Consistent marginals for the spin-3/2 XYZ chain with rhombic anisotropy

Each site n ∈ ℤ has a spin Sₙ of length 3/2 (ħ = 1), and

H = Σₙ [−SˣₙSˣₙ₊₁ − 0.5 [SʸₙSʸₙ₊₁ + (Sˣₙ)² − (Sʸₙ)²] + 0.5 SᶻₙSᶻₙ₊₁].

Bound the ground-state energy per site, e, by requiring a cluster's density matrix to look translation invariant.

Gaps and percentages come from the printed, rounded numbers, unless stated otherwise.

On S₁S₂S₃, sharing each term equally among its copies gives

K = −(1/2) (Sˣ₁Sˣ₂ + Sˣ₂Sˣ₃) − (1/4) (Sʸ₁Sʸ₂ + Sʸ₂Sʸ₃) + (1/4) (Sᶻ₁Sᶻ₂ + Sᶻ₂Sᶻ₃) − (1/6) [(Sˣ₁)² − (Sʸ₁)² + (Sˣ₂)² − (Sʸ₂)² + (Sˣ₃)² − (Sʸ₃)²],

whose translates add up to H. The sectors of K begin at −3.1343 for even parity of the number of steps down from all spins up and −3.1343 for odd. So e ≥ −3.1343 (bounds are verified and rounded outwards). Averaged over translations, the true state has the same reduced density matrix (marginal) on S₁S₂ and S₂S₃, and minimizing ⟨K⟩ under that condition raises the bound to −3.1030. To see what matters, each row below requires one more operator to have the same mean on all its copies in the cluster. Each was picked for its gain and simplicity, from up to 13 tried at that step.

operator | copies' means in the previous optimal density matrix | e ≥ | part of the full gain so far | lost if only this row is dropped (from unrounded values)
(Sˣₙ)² | 2.196, 2.164, 2.196 | −3.1221 | 39% | 7%
(Sˣₙ)² − (Sʸₙ)² | 1.62, 1.48, 1.62 | −3.1041 | 96% | 0.6%
(Sᶻₙ)²(Sˣₙ₊₁)² | 1.933, 1.925 | −3.1038 | 97% | 2%
(Sˣₙ)²(Sᶻₙ₊₁)² | 1.923, 1.934 | −3.1033 | 99% | 2%

The multipliers of these conditions add terms that cancel between translates. Rounded, they give the certificate

K′ = −0.5 Sˣ₁Sˣ₂ − 0.5 Sˣ₂Sˣ₃ − 0.25 Sʸ₁Sʸ₂ − 0.25 Sʸ₂Sʸ₃ + 0.25 Sᶻ₁Sᶻ₂ + 0.25 Sᶻ₂Sᶻ₃ − 0.3 [(Sˣ₁)² − (Sʸ₁)²] + 0.1 [(Sˣ₂)² − (Sʸ₂)²] − 0.3 [(Sˣ₃)² − (Sʸ₃)²] + 0.9 (Sˣ₁)² − 1.8 (Sˣ₂)² + 0.9 (Sˣ₃)² + 0.1 (Sᶻ₁)²(Sˣ₂)² − 0.1 (Sᶻ₂)²(Sˣ₃)² − 0.1 (Sˣ₁)²(Sᶻ₂)² + 0.1 (Sˣ₂)²(Sᶻ₃)².

The sectors of K′ begin at −3.10495 for even parity and −3.10495 for odd. So e ≥ −3.1050. The last row's −3.1033 uses the multipliers before rounding, and the full −3.1030 uses all the conditions, in separate certificates.

Matrix-product states of bond dimension χ give e ≤ −3.0968 (χ = 2) and −3.0980 (χ = 4 to 32). The best product state found has −3.0250, so the correlation energy is about 0.0730. The table's three lower bounds impose no condition, equal means for the terms of H, and equal marginals. The gap from the third to −3.0980 is given relative to the correlation energy.

cluster | states | no condition | terms of H | marginals | gap | time
S₁S₂ | 16 | −3.252 | −3.252 | −3.252 | 211% | 0.4 s
S₁S₂S₃ | 64 | −3.1343 | −3.126 | −3.1030 | 6.8% | 0.04 s
S₁…S₄ | 256 | −3.123 | −3.1003 | −3.0996 | 2.2% | 0.7 s

Hence −3.0996 ≤ e ≤ −3.0980. The lower bound comes from the marginals on S₁…S₄, by a separate certificate that is not printed. On S₁…S₄, operators outside H close 30% of the gap left at −3.1003.

uncertified mean | optimum on 3 spins | on 4 | trial state
SˣₙSˣₙ₊₁ | 2.168 | 2.176 | 2.180
SʸₙSʸₙ₊₁ | 0.132 | 0.132 | 0.128
SᶻₙSᶻₙ₊₁ | −0.203 | −0.180 | −0.170
(Sˣₙ)² − (Sʸₙ)² | 1.535 | 1.536 | 1.538
(Sˣₙ)² | 2.196 | 2.202 | 2.205
(Sᶻₙ)²(Sˣₙ₊₁)² | 1.924 | 1.918 | 1.915
(Sˣₙ)²(Sᶻₙ₊₁)² | 1.924 | 1.918 | 1.915

The optimum has entropy 1.00 bits on S₁S₂S₃ but 1.17 on S₁S₂, a drop that no translation-invariant state can have. On S₁…S₄ the drop is 1.1 bits.

With coefficient g on O = (Sˣₙ)² − (Sʸₙ)², equal marginals within S₁S₂S₃ and freshly optimized trial states with χ ≤ 16 give:

g | e ≥ | e ≤ | product state | gap | ⟨O⟩ at the optimum | in the trial state
−0.25 | −2.7273 | −2.7212 | −2.6319 | 6.8% | 1.465 | 1.470
−0.5 | −3.1030 | −3.0980 | −3.0250 | 6.8% | 1.535 | 1.538
−0.75 | −3.4927 | −3.4883 | −3.4260 | 7.1% | 1.580 | 1.582
−1 | −3.8917 | −3.8877 | −3.8329 | 7.3% | 1.611 | 1.612
−1.5 | −4.7077 | −4.7040 | −4.6592 | 8.3% | 1.650 | 1.650